The magnetization curve of the spin-1 XXZ comb

Each cell n ∈ ℤ has spins aₙ and bₙ of length 1 (ħ = 1), and

H = H₀ − h Sᶻ_total, with H₀ = Σₙ [aˣₙaˣₙ₊₁ + aʸₙaʸₙ₊₁ + 0.5 (aᶻₙaᶻₙ₊₁ + aᶻₙbᶻₙ) + aˣₙbˣₙ + aʸₙbʸₙ].

Bound M, the ground state's Sᶻ per cell, for h ≥ 0.

Bounds on energies, M and h are rounded outwards (lower ones down, upper ones up). Widths come from the printed bounds.

Let e(h) be the ground-state energy per cell. At h = 2.4, the translates of

K = 0.9 (aˣ₁aˣ₂ + aʸ₁aʸ₂) + 0.1 (aˣ₂aˣ₃ + aʸ₂aʸ₃) + 0.5 aᶻ₂aᶻ₃ + 0.1 (aˣ₁bˣ₁ + aʸ₁bʸ₁) + 0.9 (aˣ₂bˣ₂ + aʸ₂bʸ₂) + 0.3 aᶻ₁bᶻ₁ + 0.2 aᶻ₂bᶻ₂ − 0.7 aᶻ₁ − 1.4 aᶻ₂ − 0.3 aᶻ₃ − 0.3 bᶻ₁ − 2.1 bᶻ₂

add up to H. The lowest sectors of K begin at −4.303 for total Sᶻ = 1 (45 states), −4.419 for 2 (30), −4.418 for 3 (15) and −4.340 for 4 (5). So e(2.4) ≥ −4.419.

Below, L ≤ e comes in the same way from clusters of up to seven spins, with optimized weights. These are separate certificates, which are not printed, and L(2.4) = −4.345 improves on the bound from K. A matrix-product state with ⟨H₀⟩ ≤ ε and magnetization m (both rounded safely) gives e ≤ U = ε − hm, rounded up. Reversing all spins shows that M ≥ 0 for h > 0. A ground state at h is a trial state at h′, so (h′ − h)M ≤ U(h) − L(h′), and the best h′ on each side gives the last column. A cluster certificate proves M = 2 for h > 3.803.

h | ε | m | U | L | proved M
0 | −2.346 | 0 | −2.346 | −2.406 | within ±0.34
0.3 | −2.3061 | 0.268 | −2.3865 | −2.448 | 0 to 0.60
0.6 | −2.1997 | 0.5069 | −2.5038 | −2.566 | 0.18 to 0.82
0.9 | −2.0513 | 0.7058 | −2.6865 | −2.752 | 0.40 to 0.98
1.2 | −1.8753 | 0.8741 | −2.9242 | −2.991 | 0.59 to 1.12
1.5 | −1.6799 | 1.0192 | −3.2087 | −3.273 | 0.76 to 1.25
1.8 | −1.4674 | 1.1482 | −3.5341 | −3.596 | 0.90 to 1.36
2.1 | −1.2348 | 1.2676 | −3.8967 | −3.958 | 1.03 to 1.48
2.4 | −0.9769 | 1.3822 | −4.2941 | −4.345 | 1.16 to 1.56
2.7 | −0.6896 | 1.4949 | −4.7258 | −4.782 | 1.27 to 1.68
3 | −0.3731 | 1.6059 | −5.1908 | −5.229 | 1.40 to 1.77
3.3 | −0.0263 | 1.716 | −5.6891 | −5.729 | 1.53 to 1.86
3.6 | 0.3866 | 1.8356 | −6.2215 | −6.252 | 1.65 to 1.93
3.9 | 1 | 2 | −6.8 | −6.8 | 2

The trial magnetization rises at every step of this grid until it saturates.

At h = 1.8, the rows 1.2 and 2.4 give (−2.991 + 3.5341)/0.6 ≤ M ≤ (−3.5341 + 4.345)/0.6. That interval depends on the cluster (a run of sites in the order a₁, b₁, a₂, …) as follows. The row a₁…a₃ beats the −4.419 of K on the same cluster, because K has simple weights in place of the optimal ones.

best of up to three clusters of each length, by the sum of both L | L(1.2) | L(2.4) | M(1.8) | width, as a part of saturation | time
a₁b₁a₂ | −3.346 | −4.54 | 0.31 to 1.68 | 69% | 0.03 s
a₁…b₂ | −3.243 | −4.502 | 0.48 to 1.62 | 57% | 0.04 s
a₁…a₃ | −3.056 | −4.412 | 0.79 to 1.47 | 34% | 0.1 s
a₁…b₃ | −3.028 | −4.404 | 0.84 to 1.45 | 31% | 0.3 s
first table (up to 7 spins) | −2.991 | −4.345 | 0.90 to 1.36 | 23% | 1 s

The rounded table can't prove an exactly flat plateau, but it limits how wide one can be. A state of magnetization M has ⟨H₀⟩ ≥ L + hM for every row of the first table. To be a ground state it must lie at or below every trial energy, which is possible only between the fields listed here for chosen values of M.

M | ⟨H₀⟩ ≥ | lowest h | highest h
0 | −2.406 | 0 | (−2.3061 + 2.406)/0.268 ≤ 0.38
1 | −1.773 | (−1.773 + 2.0513)/(1 − 0.7058) ≥ 0.94 | (−1.2348 + 1.773)/(1.2676 − 1) ≤ 2.02